A one-dimensional complex A₂B₂C with contact forces

The real line holds two bosons A of mass 1 and charge −1, two bosons B of mass 4 and charge −1 and one particle C of mass 1 and charge 6. H = Σpᵢ²/2mᵢ + Σgᵢⱼδ(xᵢ − xⱼ) over ten pairs (ħ = 1), with the charges' products g(AA) = 1, g(AB) = 1, g(AC) = −6, g(BB) = 1 and g(BC) = −6. Is A₂B₂C stable, and where is the bottom E of its spectrum?

Decimal bounds are rounded outwards (lower ones down, upper ones up). Percentages come from the printed bounds.

A pair of reduced mass μ has the cusp exp(−κ|x|), with κ = −μg: κ(AA) = −1 × 1/2 = −1/2, κ(AB) = −1 × 4/5 = −4/5, κ(AC) = 6 × 1/2 = 3, κ(BB) = −1 × 2 = −2 and κ(BC) = 6 × 4/5 = 24/5. So AC is bound at −½ × 3 × 6 = −9 and BC is bound at −½ × 24/5 × 6 = −72/5.

Hall–Post: the internal kinetic energy is the sum of the pairs' relative ones with weights (mᵢ + mⱼ)/11, and each weight divides that pair's energy. Dropping the AA, AB and BB repulsion leaves E ≥ −2 × 9/(2/11) − 2 × (72/5)/(5/11) = −4059/25 = −162.3600.

Barta: E is at least the least Hψ/ψ of any positive ψ. The product ψ of the ten cusps cancels every δ, and decays in each gap at the rate a = Σκ of the pairs spanning it. With vᵢ = −∂ᵢ ln ψ/mᵢ, the 16 orderings up to reflection have
ordering | a | v | Hψ/ψ = −Σ½mv² | probability, rounded to sum to 1
AABBC | 9/10, 14/5, 36/5, 78/5 | −9/10, −19/10, −11/10, −21/10, 78/5 | −13513/100 | 0.0093
AABCB | 9/10, 14/5, 36/5, 6/5 | −9/10, −19/10, −11/10, 6, 3/10 | −2281/100 | 0.1215
AACBB | 9/10, 14/5, 32/5, 6/5 | −9/10, −19/10, −18/5, 13/10, 3/10 | −49/4 | 0.1367
ABABC | 9/10, 37/10, 36/5, 78/5 | −9/10, −7/10, −7/2, −21/10, 78/5 | −13801/100 | 0.0071
ABACB | 9/10, 37/10, 36/5, 6/5 | −9/10, −7/10, −7/2, 6, 3/10 | −2569/100 | 0.0919
ABBAC | 9/10, 37/10, 21/2, 78/5 | −9/10, −7/10, −17/10, −51/10, 78/5 | −2837/20 | 0.0049
ABBCA | 9/10, 37/10, 21/2, 9/10 | −9/10, −7/10, −17/10, 48/5, 9/10 | −1073/20 | 0.0840
ABCAB | 9/10, 37/10, 37/10, 6/5 | −9/10, −7/10, 0, 5/2, 3/10 | −469/100 | 0.1789
ABCBA | 9/10, 37/10, 37/10, 9/10 | −9/10, −7/10, 0, 7/10, 9/10 | −277/100 | 0.1193
ACABB | 9/10, 21/2, 32/5, 6/5 | −9/10, −48/5, 41/10, 13/10, 3/10 | −1169/20 | 0.0364
ACBAB | 9/10, 21/2, 37/10, 6/5 | −9/10, −48/5, 17/10, 5/2, 3/10 | −5557/100 | 0.0630
BAABC | 6/5, 37/10, 36/5, 78/5 | −3/10, −5/2, −7/2, −21/10, 78/5 | −13993/100 | 0.0053
BAACB | 6/5, 37/10, 36/5, 6/5 | −3/10, −5/2, −7/2, 6, 3/10 | −2761/100 | 0.0689
BABAC | 6/5, 37/10, 21/2, 78/5 | −3/10, −5/2, −17/10, −51/10, 78/5 | −14377/100 | 0.0036
BACAB | 6/5, 37/10, 37/10, 6/5 | −3/10, −5/2, 0, 5/2, 3/10 | −661/100 | 0.0671
BBAAC | 6/5, 32/5, 21/2, 78/5 | −3/10, −13/10, −41/10, −51/10, 78/5 | −2933/20 | 0.0021
The least value, in BBAAC, proves E ≥ −2933/20 = −146.6500. The probabilities go as 1/Πa, halved for ABCBA and BACAB with no separate mirror image, and averaging with their unrounded values gives E ≤ −24.9630.

The v need not be a gradient. Squaring ∂ᵢ + mᵢvᵢ proves E ≥ −max Σ½mv² whenever the separation speeds of two neighbours, before and after their exchange, add up to at least −2g: −2 for AA, −2 for AB, 12 for AC, −2 for BB and 12 for BC. The optimum rounds to this, with v reversed and negated in mirror images.
ordering | v | Σ½mv²
AABBC | −0.18, −1.18, −0.51, −1.51, 9.49 | 50.82285
AABCB | −2.97, −3.97, −2.36, 2.48, 3.48 | 50.7261
AACBB | −4.44, −5.44, −4.82, 2.34, 1.34 | 50.8122
ABABC | −0.24, −0.43, −3.1, −1.06, 9.31 | 50.78885
ABACB | −2.49, −1.9, −5.51, 1.81, 3.44 | 50.80535
ABBAC | 0, 0, −0.91, −4.95, 8.59 | 50.8015
ABBCA | −1.4, −0.91, −1.91, 7.12, 5.58 | 50.8478
ABCAB | −3.85, −2.94, 0.67, 5.35, 2.4 | 50.75415
ABCBA | −3.92, −2.97, 0, 2.97, 3.92 | 50.65
ACABB | −5.42, −6.17, 5.21, 1.3, 0.3 | 50.8547
ACBAB | −5.55, −6.95, 1.44, 3.35, 0.86 | 50.79015
BAABC | −0.15, −1.96, −2.96, −0.93, 9.24 | 50.7652
BAACB | −1.52, −4.11, −5.11, 1.59, 3.42 | 50.77975
BABAC | 0, −1.43, −0.65, −4.68, 8.72 | 50.83785
BACAB | −2.39, −5.3, 0, 5.3, 2.39 | 50.9384
BBAAC | 0, −0.34, −3.12, −4.12, 8.63 | 50.82405
In ABBCA, for instance, AB has 0.49 − 2.49 = −2 with BABCA, BB has 2 × (−1) = −2, BC has 9.03 + 2.97 = 12 with ABCBA and CA has −1.54 + 13.54 = 12 with ABBAC. Hence E ≥ −50.9384.

For an upper bound, let the rate in a gap depend freely on the two groups that it separates: a = 2.9 for A–AB₂C, 6.5 for B–A₂BC, 11.6 for C–A₂B₂, 6 for A₂–B₂C, 8.8 for AB–ABC, 10.9 for AC–AB₂, 10 for B₂–A₂C and 10.7 for BC–A₂B.
ordering | probability, rounded to sum to 1 | v | Σ½mv² | contacts Σga
AABBC | 0.0586 | −2.9, −3.1, −1.175, −0.225, 11.6 | 79.15 | 2.9 + 6 + 10.7 − 69.6 = −50
AABCB | 0.1046 | −2.9, −3.1, −1.175, 4.2, 1.625 | 25.87 | 2.9 + 6 − 64.2 − 39 = −94.3
AACBB | 0.1119 | −2.9, −3.1, −4, 0.875, 1.625 | 23.82 | 2.9 − 36 − 60 + 6.5 = −86.6
ABABC | 0.0400 | −2.9, −1.475, −1.9, −0.225, 11.6 | 77.74 | 2.9 + 8.8 + 10.7 − 69.6 = −47.2
ABACB | 0.0713 | −2.9, −1.475, −1.9, 4.2, 1.625 | 24.46 | 2.9 + 8.8 − 64.2 − 39 = −91.5
ABBAC | 0.0393 | −2.9, −1.475, −0.525, −0.7, 11.6 | 76.63 | 2.9 + 8.8 + 10.9 − 69.6 = −47
ABBCA | 0.1569 | −2.9, −1.475, −0.525, 8, 2.9 | 45.31 | 2.9 + 8.8 − 65.4 − 17.4 = −71.1
ABCAB | 0.0867 | −2.9, −1.475, 0, 2.3, 1.625 | 16.48 | 2.9 − 52.8 − 52.8 + 6.5 = −96.2
ABCBA | 0.0972 | −2.9, −1.475, 0, 1.475, 2.9 | 17.11 | 2.9 − 52.8 − 52.8 + 2.9 = −99.8
ACABB | 0.0616 | −2.9, −8, 0.9, 0.875, 1.625 | 43.42 | −17.4 − 65.4 + 10 + 6.5 = −66.3
ACBAB | 0.0700 | −2.9, −8, 0.525, 2.3, 1.625 | 44.68 | −17.4 − 65.4 + 8.8 + 6.5 = −67.5
BAABC | 0.0178 | −1.625, −2.3, −1.9, −0.225, 11.6 | 77.11 | 6.5 + 8.8 + 10.7 − 69.6 = −43.6
BAACB | 0.0318 | −1.625, −2.3, −1.9, 4.2, 1.625 | 23.83 | 6.5 + 8.8 − 64.2 − 39 = −87.9
BABAC | 0.0175 | −1.625, −2.3, −0.525, −0.7, 11.6 | 76.00 | 6.5 + 8.8 + 10.9 − 69.6 = −43.4
BACAB | 0.0194 | −1.625, −2.3, 0, 2.3, 1.625 | 15.85 | 6.5 − 52.8 − 52.8 + 6.5 = −92.6
BBAAC | 0.0154 | −1.625, −0.875, −0.9, −0.7, 11.6 | 74.74 | 6.5 + 10 + 10.9 − 69.6 = −42.2
The unrounded entries give E ≤ −38.7296, and sums of 3, 8 and 24 such functions, with identical particles told apart and then symmetrized, give −39.9565, −41.0135 and −41.5836 (3.2 s).

Against E ≤ −41.5836, relative gaps are 290% for Hall–Post, 253% for Barta and 22% for the unrounded v, whose bound is −50.7991 (40 ms). Dropping the AA repulsion lowers that to −51.996. Dropping the AB repulsion lowers that to −57.757. Dropping the BB repulsion lowers that to −53.034.

The same bound on the fragments gives thresholds of at least −42.9244 for A + AB₂C, at least −33.8140 for A₂ + B₂C, at least −33.3546 for B + A₂BC, at least −24.4540 for AB + ABC, at least −17.8769 for B₂ + A₂C, −72/5 for BC + A₂B, −9 for AC + AB₂ and 0 for C + A₂B₂. The upper bound is not below the value for A + AB₂C, so stability is left open.